Heat-bath dynamics of the ferromagnetic Ising chain in a field

Each site of an infinite chain has a spin + or −. A configuration's weight has a factor 2 for each pair of equal neighbours and 3/2 for each + spin. At rate 1 each site is redrawn given all the others. Bound the generator's gap Δ in equilibrium.

All bounds are rounded outwards (lower ones down, upper ones up). The percentage width comes from the printed bounds, as does the percentage after “at least”, which is rounded down.

Minus the generator is H = Σhᵢ, with projectors hᵢ = 1 − (conditional average over site i). In each context, with a dot for that site, the odds of +:− are
6:1 in +·+
3:2 in +·− −·+
3:8 in −·−

Path coupling gives Δ ≥ κ if a one-site difference between two copies always heals faster, by κ, than it spreads. It spreads to a neighbour at the difference of that neighbour's two flip rates. The worst contexts, one for each net rate:
context | healing rate | spreading rates at offsets −1,1 | net
++·++ | 1 | 9/35, 9/35 | 17/35
++·+− | 1 | 9/35, 18/55 | 32/77
−+·+− | 1 | 18/55, 18/55 | 19/55
So Δ ≥ 19/55.

On 2 free sites (in parentheses) between fixed ones, the nonzero blocks of H are
+(++,+−,−+,−−)+: [[10,−5,−5,0], [−30,44,0,−14], [−30,0,44,−14], [0,−21,−21,42]]/35, eigenvalues 0, 26/35, 44/35, 2
+(++,+−,−+,−−)− (and 1 more with this spectrum): [[209,−154,−55,0], [−231,385,0,−154], [−330,0,610,−280], [0,−231,−105,336]]/385, characteristic polynomial x(x − 2)(1925x² − 3850x + 1763), eigenvalues 0, 0.710, 1.29, 2
−(++,+−,−+,−−)−: [[44,−22,−22,0], [−33,73,0,−40], [−33,0,73,−40], [0,−15,−15,30]]/55, eigenvalues 0, 37/55, 73/55, 2

On 3 free sites, the slowest blocks of H are
+(+++,++−,+−+,+−−,−++,−+−,−−+,−−−)− (and 1 more with this spectrum): [[264,−154,−55,0,−55,0,0,0], [−231,440,0,−154,0,−55,0,0], [−330,0,764,−280,0,0,−154,0], [0,−231,−105,490,0,0,0,−154], [−330,0,0,0,638,−154,−154,0], [0,−330,0,0,−231,841,0,−280], [0,0,−231,0,−231,0,742,−280], [0,0,0,−231,0,−105,−105,441]]/385, eigenvalues 0, 0.592, 1, 1.40, 1.59, …
−(+++,++−,+−+,+−−,−++,−+−,−−+,−−−)−: [[363,−154,−55,0,−154,0,0,0], [−231,539,0,−154,0,−154,0,0], [−330,0,890,−280,0,0,−280,0], [0,−231,−105,616,0,0,0,−280], [−231,0,0,0,539,−154,−154,0], [0,−231,0,0,−231,742,0,−280], [0,0,−105,0,−231,0,616,−280], [0,0,0,−105,0,−105,−105,315]]/385, eigenvalues 0, 0.560, 1, 1.43, 1.57, …

A short certificate, checked exactly, is M = {h₁,h₂} + ΣᵢΣ_P aᵢ(P) Pᵢ ≥ 0, where h = ΣP, with one projector P for each context:
context | a₁, a₂ | 1 − Σa
+·+, −·− | 0.3, 0.29 | 0.41
+·− | 0.2, 0.39 | 0.41
−·+ | 0.38, 0.21 | 0.41
The anticommutators have total weight 1 at distance 1, as in H², and farther terms commute and have products ≥ 0. So the translates of M add up to at most H² − 0.41H, and Δ ≥ 0.41.

The transfer matrix on +, − is [[6,2], [3,4]]/2. From 2x² − 10x + 9 = 0 its top eigenvalue is (5 + √7)/2, with left vector (1, 0.5486) and right (1, 0.8229). Unrounded, these give P(++) = 0.541, P(+−) = 0.148, P(−+) = 0.148, P(−−) = 0.163.

Upper bounds. A test function Σₓe^(ikx)uₓ gives Δ ≤ f/S, its Dirichlet form over its variance, per site. Below, [w] is 1 where the string w occurs and 0 elsewhere. For u = spin at k = 0, f sums probability × rate × |change|² over one direction of each move that contributes: +(−→+)+ 0.0707 × 6/7 × 4; +(−→+)− 0.0776 × 3/5 × 4; −(−→+)+ 0.0776 × 3/5 × 4; −(−→+)− 0.0851 × 3/11 × 4. S is the Fourier sum of the covariances at all distances, and both come from unrounded values. The best few distinct bounds from each length of string, with k the best multiple of π/2 or π/3 for each u:
u | mean | covariance at distance 0, 1, … | k | S | f | Δ ≤
spin | 0.378 | 0.857, 0.264, 0.0813 | 0 | 1.620 | 0.7077 | 0.437
[++] | 0.541 | 0.248, 0.132, 0.0406 | 0 | 0.6297 | 0.3356 | 0.533
[−−] | 0.163 | 0.136, 0.0587, 0.0181 | 0 | 0.3057 | 0.1860 | 0.609
[+++] | 0.424 | 0.244, 0.153, 0.0813 | 0 | 0.7850 | 0.4937 | 0.629
[−−−] | 0.0851 | 0.0779, 0.0373, 0.0161 | 0 | 0.1988 | 0.1575 | 0.793
[++++] | 0.333 | 0.222, 0.150, 0.0942, 0.0500 | 0 | 0.856 | 0.614 | 0.718
Optimizing u on 2, 3, 4, 7, 9 sites (2, 4, 8, 64, 256 parameters, 0.3 s) gives Δ ≤ 0.43674, 0.43613, 0.436009, 0.435983, 0.435983 at k = 0.

Lower bounds. Let εₘ be the least nonzero level of m consecutive terms with the worst fixed boundary. Terms more than 1 apart commute, so their products are ≥ 0, and ‖h‖ ≤ 1. Squaring the block and adding its translates, as Knabe did, then gives Δ ≥ (mεₘ − 1)/(m − 1). Gosset and Mozgunov's weights j(m + 1 − j) on the terms give (75/77)(ε₈ − 1/15) at m = 8. More flexibly, a semidefinite program makes Σᵢⱼhᵢhⱼ/(m − |i − j|) − γΣhᵢ/m + Y⊗1 − 1⊗Y ≥ 0 on the block, where Y acts on the excited states of m − 1 terms, within each class of strings that they connect. Over all translates Y cancels and only distant products are missing, so H² ≥ γH and Δ ≥ γ.
m | largest matrix | εₘ ≥ | that boundary | Knabe | Gosset–Mozgunov | unknowns in Y | γ | seconds
2 | 4 | 37/55 | −…− | 19/55 | 19/55 | 4 | 0.415 | 0.01
3 | 8 | 0.5599 | −…− | 0.339 | 0.360 | 24 | 0.4316 | 0.02
4 | 16 | 0.5117 | −…− | 0.348 | 0.371 | 112 | 0.4348 | 0.03
5 | 32 | 0.4874 | −…− | 0.359 | 0.376 | 480 | 0.43572 | 0.08
6 | 64 | 0.4736 | −…− | 0.368 | 0.380 | 1984 | 0.435913 | 2
7 | 128 | 0.4650 | −…− | 0.375 | 0.381 | – | not run | 0.03
8 | 256 | 0.4592 | −…− | 0.381 | 0.382 | – | not run | 0.1

What mattered at m = 6. Each version of that inequality is limited by a worst block state (uncertified), whose products at distance 0, 1, … add up to about the best γ, in units of its energy. With Y = 0 it has 6, 18, 26, 26, 18, 6% of its energy on successive terms, whereas Y forces equal shares.
version | % of its energy in the leading contexts | products by distance | γ
Y = 0 | +·−: 28, −·+: 28, +·+: 22, −·−: 22 | 1.000, −0.633, 0.002, 0.0002, ≈0, ≈0 | 0.368
no products beyond distance 1 | +·−: 28, −·+: 28, −·−: 22, +·+: 22 | 1.000, −0.581 | 0.419
full | +·+: 32, +·−: 27, −·+: 27, −·−: 14 | 1.000, −0.566, 0.002, 0.0003, 0.0001, ≈0 | 0.435913

So 0.435913 ≤ Δ ≤ 0.435983, a width of 0.016% of the upper bound. The level ε₈ exceeds Δ by at least 5.3%.